Delsarte–Yudin and Cohn–Woo three-point bounds for 18 particles on the sphere S² with the long-range repulsion −r

N = 18 classical particles lie on the unit sphere in ℝ³, and r is the chord between two. The energy E sums −r over all 153 pairs, and E₀ is its minimum.

Bounds are rounded outwards (lower ones down, upper ones up). The percentages that pairs and triples leave or close come from the printed bounds, and shares of the slack are rounded so that they add up.

With t = x·y = 1 − r²/2, a pair has f(t) = −(2 − 2t)^(1/2). The zonal polynomials of S² are P₁ = t, P₂ = (3t² − 1)/2, P₃ = (5t³ − 3t)/2, P₄ = (35t⁴ − 30t² + 3)/8, P₅ = (63t⁵ − 70t³ + 15t)/8, P₆ = (231t⁶ − 315t⁴ + 105t² − 5)/16, … By the addition theorem, each structure factor S_k = 1 + (1/9) Σ_pairs P_k(t) is a sum of squares. For h = Σ c_k P_k,
E = 162 c₀ − 9 h(1) + Σ_pairs (f − h) + 9 Σ_(k≥1) c_k S_k,
so E₀ ≥ 162 c₀ − 9 h(1) if h ≤ f and c₁, c₂, … ≥ 0.

Where should h touch f? The uniform moments are ⟨t^j⟩ = 0, 1/3, 0, 1/5, 0, 1/7, 0, … If S₁ to S_m vanished, a particle's 17 partners would have Σ t^j = 18⟨t^j⟩ − 1 = −1, 5, −1, 13/5, −1, 11/7, −1, … up to j = m. Rule m, the Gauss or Radau quadrature for these sums, puts w partners at each root t of a polynomial. As f's derivatives are nonnegative, its Hermite interpolant there is an h ≤ f. Each has c_k ≥ 0, and proves E₀ ≥ 9 Σ w f. The last column is the rule's own 1 + Σ w P_(m+1)(t), which no real configuration can make negative. All entries are calculated from the unrounded t and w.
m | polynomial | t (w) | f(t) | lower bound | S_(m+1)
1 | 17t + 1 | −1/17 (17) | −1.455 | −222.65 | −7.4
2 | (t + 1)(4t − 1) | −1 (4.2), 1/4 (12.8) | −2.000, −1.225 | −216.70 | −7.5
3 | 7t² + t − 2 | −0.611 (8.3), 0.468 (8.7) | −1.795, −1.032 | −214.862 | −4.5
4 | (t + 1)(5t² − t − 1) | −1 (1.8), −0.358 (8.39), 0.558 (6.81) | −2.000, −1.648, −0.9399 | −214.436 | −3.8
5 | 15t³ + 5t² − 7t − 1 | −0.809 (4.26), −0.135 (7.15), 0.610 (5.59) | −1.902, −1.507, −0.8828 | −214.2946 | −1.3
6 | (t + 1)(35t³ + 5t² − 15t − 1) | −1 (0.75), −0.698 (4.46), −0.066 (6.48), 0.621 (5.3) | −2.000, −1.843, −1.460, −0.8705 | −214.2769 | 2.1
At m = 7, 35t⁴ + 70t³ − 30t − 3 has a root outside (−1, 1). Rule 6 has S₈ = 6.0, S₉ = −1.8, S₁₀ = −0.20, S₁₁ = 0.53, S₁₂ = 0.90. Imposing S_k ≥ 0 up to k = 22 gives −214.2732.

For an explicit h of degree 5, round the nodes to −0.8, −0.8, −0.1, −0.1, 0.6, 0.6 (doubled where h is tangent). Calculated unrounded and shown to 6 decimals, f's divided differences are
order 0: −1.897367, −1.897367, −1.48324, −1.48324, −0.894427, −0.894427
order 1: 0.527046, 0.59161, 0.6742, 0.841161, 1.118034
order 2: 0.092234, 0.117986, 0.238516, 0.395533
order 3: 0.036789, 0.086093, 0.224311
order 4: 0.035217, 0.098727
order 5: 0.045364
h = −1.897367 + 0.527046(t + 0.8) + 0.092234(t + 0.8)² + 0.036789(t + 0.8)²(t + 0.1) + 0.035217(t + 0.8)²(t + 0.1)² + 0.045364(t + 0.8)²(t + 0.1)²(t − 0.6)
= −1.414294 + 0.705493t + 0.169065t² + 0.09519t³ + 0.089654t⁴ + 0.045364t⁵
= −1.340008 + 0.782049 P₁ + 0.163941 P₂ + 0.058238 P₃ + 0.020492 P₄ + 0.005761 P₅.
Here f − h = (t + 0.8)²(t + 0.1)²(t − 0.6)² f⁽⁶⁾(ξ)/720 ≥ 0, h(1) = −0.309527 and E₀ ≥ −214.296.

Could real particles follow rule 6? Call its shells A, B, C, D. The polynomials ℓ_a = Σ ℓ_ak P_k that are 1 on shell a and 0 on the others are −0.0417 − 0.375 P₁ − 0.2083 P₂ − 0.875 P₃, 0.4262 + 0.0151 P₁ + 1.1775 P₂ + 1.5886 P₃, 0.184 − 0.5997 P₁ − 1.7695 P₂ − 0.9858 P₃, 0.4315 + 0.9596 P₁ + 0.8003 P₂ + 0.2722 P₃. Sums of their products would be uniform averages, so a pair in shell c, at t, would carry 18 Σ ℓ_ak ℓ_bk P_k(t)/n_k − ℓ_a(1)δ_bc − ℓ_b(1)δ_ac triangles with the other sides a and b, where n_k = 1, 3, 5, 7 counts harmonics. The table uses the unrounded t and ℓ, and takes each triangle on one of its sides.
ab on c | Gram determinant | count
AA on A | −4 | 0.375
AB on A | −2.884 | −0.802
AC on A | −1.136 | 0.793
AD on A | −0.144 | −0.616
BB on A | −1.95 | 1.771
BC on A | −0.584 | −2.008
BD on A | −0.006 | 5.504
CC on A | −0.017 | 7.225
CD on A | −0.308 | 0.473
DD on A | −1.543 | −0.058
BB on B | −1.143 | −0.717
BC on B | −0.043 | 2.096
BD on B | 0.245 | 1.788
CC on B | 0.498 | 2.199
CD on B | 0.18 | 2.526
DD on B | −0.798 | 0.064
CC on C | 0.986 | 1.492
CD on C | 0.611 | 1.641
DD on C | 0.173 | 1.868
DD on D | 0.322 | 1.974
The count is negative for AB on A, AD on A, BC on A, DD on A and BB on B. The count is positive, although a negative determinant forbids the triangle, for AA on A, AC on A, BB on A, BD on A, CC on A, CD on A, BC on B and DD on B.

For three distinct particles x, y, z let u = x·y, v = x·z, p = y·z − uv and q = (1 − u²)(1 − v²). The zonal polynomials of the azimuths about x become Q₀ = 1, Q₁ = p, Q₂ = 2p² − q, Q₃ = 4p³ − 3pq, Q₄ = 8p⁴ − 8p²q + q², Q₅ = 16p⁵ − 20p³q + 5pq², … Averaged over triples, M_k[i, j] = 16⟨u^i v^j Q_k⟩ + ⟨u^(i+j) (1 − u²)^k⟩ is positive semidefinite, by the same addition theorem, and the Gram determinant requires q ≥ p². A semidefinite program adds this up to total degree D, and interval arithmetic verifies its bound.
D | moments | nearest shells t (w) with w > 0.06, uncertified | lower bound | seconds
12 | 101 | …, −0.3 (0.4), −0.2 (3.1), 0.04 (3.6), 0.59 (0.8), 0.63 (4.4) | −214.2726 | 0.7
14 | 146 | …, −0.23 (3), 0.01 (3.8), 0.37 (0.3), 0.61 (3.8), 0.67 (1.2) | −214.26886 | 3.2
16 | 203 | …, −0.19 (3.3), 0.05 (3.1), 0.49 (0.8), 0.63 (4), 0.69 (0.6) | −214.26622 | 11

The best of 1000 numerical descents has, numerically, the point group D4d, 3 kinds of site (8 + 8 + 2) and the Delaunay coordinations 4 (×2), 5 (×8), 6 (×8), with t from −1 to 0.675. Its verified energy gives −214.26622 ≤ E₀ ≤ −214.26101. Random positions average −204.00, so the correlation energy (the amount that the upper bound saves) is 10.26. Pairs alone leave 0.12% of the correlation energy. Triples close 4.9% of that at D = 12, 35.6% at D = 14 and 57.3% at D = 16, leaving 0.051%.

At D = 14 the gain over pairs (uncertified) falls to 93% without q ≥ p², 91% without M₀, under 1% without M₁, 25% without M₂, 26% without M₃, 93% without M₄ and 94% without M₅. These tests don't cover the other constraints. At D = 16, S₁ to S₁₀ are 0, 0, 0, 0.0015, 0, 0.054, 3.2, 3.0, 0.46, 0 in the relaxed optimum (where 0 means under 10⁻⁴) and 0, 5.1×10⁻⁷, 0, 0.0067, 0.0012, 0.075, 3.5, 2.1, 0.55, 0.71 in the trial. On the trial, the certificate's slack comes from penalized triangles (59%), the S_k (19%), M₁ (7%) and smaller terms (15%). No pair's slack can exceed the gap, so interval bounds on it show that a ground state has every r ≥ 0.37.